A strict-correlation bound on the ground state of three electrons hopping on 6 sites of a triangular lattice

A finite lattice model has three spin-polarized electrons, at most one per site. Along two unit vectors at 60°, the sites are A (1,0), B (2,0), C (3,0), D (0,1), E (1,1), F (2,1):

   A B C
  D E F

The Coulomb pair energy 60/r is rounded to w = 60, 35, 30, 23 at squared distances r² = 1, 3, 4, 7. An attraction −w to B (−90 on the site itself) gives the rounded site energies v = A −60, B −90, C −60, D −35, E −60, F −60. With n_i counting the particles on site i, the Hamiltonian is Ĥ = T + Σ v_i n_i + W, where W is the total repulsion and T hops with amplitude −t = −10 along the bonds AB, AD, AE, BC, BE, BF, CF, DE, EF. E₀ is its lowest eigenvalue.

Bounds are rounded outwards (lower ones down, upper ones up). Gaps come from the printed numbers.

The pair energies are
   B  C  D  E  F
A 60 30 60 60 35
B    60 35 60 60
C       23 35 60
D          60 30
E             60

Upper bounds. Without hopping, the best configuration (list of occupied sites) is BCD, with repulsion 60 + 35 + 23 = 118 and site energy −185, so E₀ ≤ −67. A trial vector from diagonalizing 20 states gives E₀ ≤ −92.02, with ⟨n⟩ = A 0.29, B 0.87, C 0.82, D 0.62, E 0.18, F 0.22. Gaps are relative to the 25.02 that hopping gains.

Lower bounds. For any potential u, Ĥ = (T + Σ (v_i + u_i) n_i) + (W − Σ u_i n_i). The first part describes free fermions, and is at least the sum of its lowest filled levels, which are rounded down here. The second is classical, and is at least its minimum over the 20 configurations.
1. Take u = 0. The filled levels sum to −104.53 − 69.73 − 63.91 = −238.17. The classical minimum is 113, at ACD (tied with CDF). So E₀ ≥ −125.17 (gap 132%).
2. Take u = −v, which leaves bare hopping. The filled levels sum to −31.82 − 12.47 + 4.45 = −39.84. The classical minimum is 118 − 185 = −67, at BCD. So E₀ ≥ −106.84 (gap 59%).
3. Take the mean field of the trial occupations, Σ_{j≠i} w_ij ⟨n_j⟩, rounded and shifted: u = (49, 28, 11, 0, 65, 57). The filled levels sum to −73.54 − 46.14 − 39.77 = −159.45. The classical minimum is 155 − 171 = −16, at AEF. So E₀ ≥ −175.45 (gap 333%).
4. Maximize over u, which is Kohn–Sham theory with the strictly correlated functional, and round: u = (28, 48, 20, 0, 27, 27). The filled levels sum to −68.21 − 48.36 − 32.35 = −148.92. The classical minimum is 125 − 75 = 50, at ACE (tied with ACF, BCD and BDF). So E₀ ≥ −98.92 (gap 28%).

Before u is rounded, mixtures of the free ground states and of the classical minima share one density, A 0.31, B 0.69, C 0.76, D 0.69, E 0.30, F 0.25 (uncertified). The determinant of the filled levels is itself a trial state, with energy at most −88.5. The gap of 6.90 has two sources: the trial vector lies 2.14 above step 4's sum of levels and 4.76 above its classical minimum. Eight of the vector's likeliest configurations are
configuration | repulsion W | Σu | W − Σu above its minimum | probability
BCD | 60 + 35 + 23 = 118 | 68 | 0 | 0.409
ABC | 60 + 30 + 60 = 150 | 96 | 4 | 0.181
BCE | 60 + 60 + 35 = 155 | 95 | 10 | 0.110
BDF | 35 + 60 + 30 = 125 | 75 | 0 | 0.101
ABF | 60 + 35 + 60 = 155 | 103 | 2 | 0.046
CDE | 23 + 35 + 60 = 118 | 47 | 21 | 0.039
ACD | 30 + 60 + 23 = 113 | 48 | 15 | 0.035
CDF | 23 + 60 + 30 = 113 | 47 | 16 | 0.020

Changing the hopping, with u optimized anew and each gap relative to that hopping's gain:
t | E₀ ≥, with u = 0 | E₀ ≥, best u | E₀ ≤ | gap
1 | −99.4 | −67.987 | −67.490 | 101%
3 | −104.4 | −73.61 | −70.98 | 66%
10 | −125.2 | −98.92 | −92.02 | 28%
30 | −196.8 | −175.94 | −163.94 | 12%
100 | −471.5 | −453.03 | −439.47 | 3.6%